Three strictly correlated electrons in a row of two model atoms

On a continuous line, the density ρ is a sum of normalized peaks, with weights 1.25 for exp(−1.5|x|) and 1.75 for exp(−3|x − 3|). Pairs at distance d repel with w = exp(−d/4). V is the least mean repulsion of any plan, a joint distribution of the three positions with density ρ.

Bounds on the repulsion are rounded outwards (lower ones down, upper ones up), but the terms of a sum to the nearest. Gaps come from the printed numbers.

Let N(x) be the mean number to the left of x. For falling, convex w, Seidl's plan is optimal (Colombo, De Pascale and Di Marino): draw t uniformly from (0, 1), and put the electrons where N(x) = t, t + 1 and t + 2. It keeps the count in every interval as steady as whole numbers allow. Here the electrons' territories meet at x = 0.61 and 2.95.

To bound its energy, cut t into K equal slices. Since w is convex, a pair's mean repulsion in a slice is at least w at its mean distance (Jensen), and at most the chord of w there, drawn across all distances that the positions' ranges allow (w at the least, if they are unbounded). For K = 5, with the chords from unrounded positions:
t | ranges of the positions | mean positions | repulsion ≥ | ≤
0 to 0.2 | −∞ to −0.76, 0.61 to 1.55, 2.95 to 3.03 | −1.43, 0.99, 2.99 | 0.5461 + 0.3312 + 0.6065 ≥ 1.483 | 1.717
0.2 to 0.4 | −0.76 to −0.30, 1.55 to 2.45, 3.03 to 3.13 | −0.50, 2.11, 3.08 | 0.5207 + 0.4086 + 0.7847 ≥ 1.714 | 1.729
0.4 to 0.6 | −0.30 to −0.03, 2.45 to 2.70, 3.13 to 3.26 | −0.153, 2.591, 3.192 | 0.5036 + 0.4333 + 0.8605 ≥ 1.797 | 1.800
0.6 to 0.8 | −0.03 to 0.22, 2.70 to 2.85, 3.26 to 3.50 | 0.089, 2.783, 3.368 | 0.5099 + 0.4405 + 0.8639 ≥ 1.814 | 1.817
0.8 to 1 | 0.22 to 0.61, 2.85 to 2.95, 3.50 to ∞ | 0.395, 2.904, 3.836 | 0.5341 + 0.4231 + 0.7922 ≥ 1.749 | 1.894

Averaging over the slices, with the last upper bound standing for V in gap/V:
K | V ≥ | V ≤ | gap/V | time
1 | 1.70 | 2.56 | 50% | 0.01 s
2 | 1.70 | 2.02 | 19% | 0.01 s
5 | 1.7114 | 1.7914 | 4.7% | 0.02 s
20 | 1.7138 | 1.7271 | 0.78% | 0.06 s
100 | 1.71439 | 1.71642 | 0.12% | 0.3 s
500 | 1.71449 | 1.71483 | 0.020% | 1 s

The dual certificate is the Kantorovich potential u, whose slope at x is the leftward force from the other electrons when one is at x. With u(−∞) = 0, uncertified and from unrounded positions:
x | ρ | N(x) | the others | u′ | u
−2.5 | 0.022 | 0.015 | 0.6, 3.0 | 0.18 | 0.71
−2 | 0.047 | 0.031 | 0.7, 3.0 | 0.20 | 0.81
−1.5 | 0.099 | 0.066 | 0.8, 3.0 | 0.22 | 0.91
−1 | 0.21 | 0.139 | 1.1, 3.0 | 0.24 | 1.03
−0.5 | 0.44 | 0.295 | 2.2, 3.1 | 0.23 | 1.15
0 | 0.94 | 0.625 | 2.7, 3.3 | 0.24 | 1.26
0.5 | 0.44 | 0.955 | 2.9, 4.0 | 0.24 | 1.38
1 | 0.22 | 1.113 | −1.1, 3.0 | 0.01 | 1.41
1.5 | 0.13 | 1.194 | −0.8, 3.0 | 0.03 | 1.42
2 | 0.18 | 1.262 | −0.6, 3.1 | 0.06 | 1.44
2.5 | 0.61 | 1.431 | −0.2, 3.1 | 0.09 | 1.48
3 | 2.6 | 2.118 | −1.1, 1.0 | −0.24 | 1.51
3.5 | 0.59 | 2.801 | 0.2, 2.9 | −0.32 | 1.35
4 | 0.13 | 2.955 | 0.5, 2.9 | −0.30 | 1.20
4.5 | 0.030 | 2.990 | 0.6, 2.9 | −0.26 | 1.06

Moving the peaks, with their shapes fixed (K = 200):
centres | V ≥ | V ≤
0, 1.5 | 2.1220 | 2.1234
0, 2.25 | 1.9064 | 1.9076
0, 4.5 | 1.41562 | 1.41643
0, 6 | 1.20867 | 1.20944